Moment bounds for a linear bridge between two t₂g³ ions

The cluster has eight orbitals and 10 electrons, with model parameters in eV:
- ions A and B: orbitals xz, yz and xy at ε = −5.8, with yz raised by 0.5; U = 4, J = 0.8
- ligand L: orbitals x and y at ε = −6; U = 3, J = 0.6
Each atom has Σ εᵢnᵢ + U Σ nᵢ↑nᵢ↓, plus Kanamori's (U − 5J/2)nᵢnⱼ − 2J Sᵢ·Sⱼ + J(c†ᵢ↑c†ᵢ↓cⱼ↓cⱼ↑ + h.c.) for each pair of its orbitals. The hopping −t Σσ (c†ᵢσ cⱼσ + h.c.) has t = 0.6 for A(xz)–L(x), A(yz)–L(y), B(xz)–L(x) and B(yz)–L(y).

E(S) is this finite model's lowest energy with total spin S, measured from −36.2 eV, the rounded minimum without hopping. Do high-degree operators on single atoms or bilinears between atoms give the better lower bound?

Bounds are rounded outwards (lower ones down, upper ones up). Gaps and percentages come from the printed numbers, and those marked ≤ are rounded up.

Writing n(s) for n electrons with spin s, the interacting atoms have these lowest energies at and near their fillings:
- A and B: 2(0) at −8.4; 2(1) at −10; 3(1/2) at −9.843; 3(3/2) at −12.1; 4(0) at −7.746; 4(1) at −9.1
- L: 2(0) at −9.6; 2(1) at −10.8; 3(1/2) at −12; 4(0) at −12

Without hopping, a lowest state has 3(3/2) on A, 4(0) on L and 3(3/2) on B, at −12.1 − 12 − 12.1. With it, numerical eigenvectors give E(0) ≤ −0.4337, E(1) ≤ −0.4304, E(2) ≤ −0.4236 and E(3) ≤ −0.4133. For certified lower bounds we minimize ⟨H⟩ over symmetric moments that make ⟨X†Y⟩ positive semidefinite for X and Y in one list for the whole cluster, in a state annihilated by Σnᵢ − 10, by the total Sᶻ − S and S⁺, and by operators that lead to an impossible sector. The list always has 1, c, c† and the bilinears within each atom.

One route adds the bilinears between atoms, which gives the D, Q and G conditions. The other makes each interacting atom's density matrix positive, and adds the spin-½ parts of its cubic operators c†cc and quintic ones c†c†ccc, with adjoints, in which just one orbital, a hopping one, appears an odd number of times. For example, with A's orbitals numbered in order, the commutator of c₁↑ with that atom's energy is −5.8c₁↑ + 4n₁↓c₁↑ + 1.6n₂↑c₁↑ + 2.4n₂↓c₁↑ − 0.8S⁻₂c₁↓ + 0.8c†₁↓c₂↓c₂↑ + 1.6n₃↑c₁↑ + 2.4n₃↓c₁↑ − 0.8S⁻₃c₁↓ + 0.8c†₁↓c₃↓c₃↑. Spin dressing adds Sᶻc↑ + S⁻c↓, with an ion's spin and another atom's hopping electron.

constraints | moments for each S | seconds | E(0) ≥ | E(1) ≥ | E(2) ≥ | gap/|E(0)|
atomic density matrices | 106, 213, 213 | 0.6 | −0.894 | −0.795 | −0.617 | 106%
those + cubic | 254, 509, 509 | 1.8 | −0.4683 | −0.4638 | −0.4478 | 8.0%
those + cubic + quintic | 1344, 2689, 2689 | 50 | −0.4636 | −0.4604 | −0.4448 | 6.9%
DQG | 158, 366, 366 | 1.2 | −0.4390 | −0.4343 | −0.4244 | 1.2%
DQG + atomic density matrices | 190, 431, 431 | 2.3 | −0.4390 | −0.4342 | −0.4244 | 1.2%
both routes | 1392, 2835, 2835 | 51 | −0.4365 | −0.4337 | −0.4244 | 0.65%
both + spin dressing | 1573, 3242, 3242 | 87 | −0.4352 | −0.4321 | −0.4243 | 0.35%

For the singlet, which hopping takes down to −0.434 eV, the atomic route leaves 5.6 times the gap that DQG does. The trial states put the triplet 3.3 meV above the singlet, and the table proves at least 1.6 meV. These are some uncertified optimal moments for S = 0, each rounded on its own, where a hop is Σσ (c†c + h.c.).

mean of | first row | with cubic | DQG | last row | trial state, symmetrized
electrons in A(xz) | 1.052 | 1.059 | 1.036 | 1.035 | 1.035
electrons in A(yz) | 1.000 | 1.014 | 1.027 | 1.027 | 1.026
electrons in A(xy) | 1.078 | 1.000 | 1.000 | 1.000 | 1.000
electrons in L(x) | 1.870 | 1.923 | 1.928 | 1.929 | 1.930
electrons in L(y) | 1.870 | 1.931 | 1.945 | 1.947 | 1.948
spin squared on A | 3.523 | 3.615 | 3.634 | 3.638 | 3.640
hop A(xz)–L(x) | 0.696 | 0.401 | 0.385 | 0.380 | 0.378
hop A(yz)–L(y) | 0.696 | 0.378 | 0.335 | 0.330 | 0.327
spin product of A and B | −3.426 | −3.560 | −3.588 | −3.593 | −3.595

Scaling every hopping changes the comparison as follows.

S | factor | E(S) ≤ | with cubic | gap | DQG | gap
0 | 0.25 | −0.027805 | −0.0292 | 5.0% | −0.027833 | 0.10%
0 | 0.5 | −0.11062 | −0.1168 | 5.6% | −0.11103 | 0.37%
0 | 2 | −1.6349 | −1.806 | 10% | −1.6773 | 2.6%
0 | 4 | −5.7336 | −6.277 | 9.5% | −5.902 | 2.9%
1 | 0.25 | −0.027789 | −0.0291 | 4.7% | −0.027810 | 0.076%
1 | 0.5 | −0.11037 | −0.1162 | 5.3% | −0.11068 | 0.28%
1 | 2 | −1.5998 | −1.780 | 11% | −1.6314 | 2.0%
1 | 4 | −5.5547 | −6.134 | 10% | −5.686 | 2.4%
2 | 0.25 | −0.027757 | −0.02845 | 2.5% | −0.027763 | ≤0.03%
2 | 0.5 | −0.10988 | −0.1135 | 3.3% | −0.10995 | 0.064%
2 | 2 | −1.5274 | −1.679 | 9.9% | −1.5327 | 0.35%
2 | 4 | −4.9728 | −5.466 | 9.9% | −4.9832 | 0.21%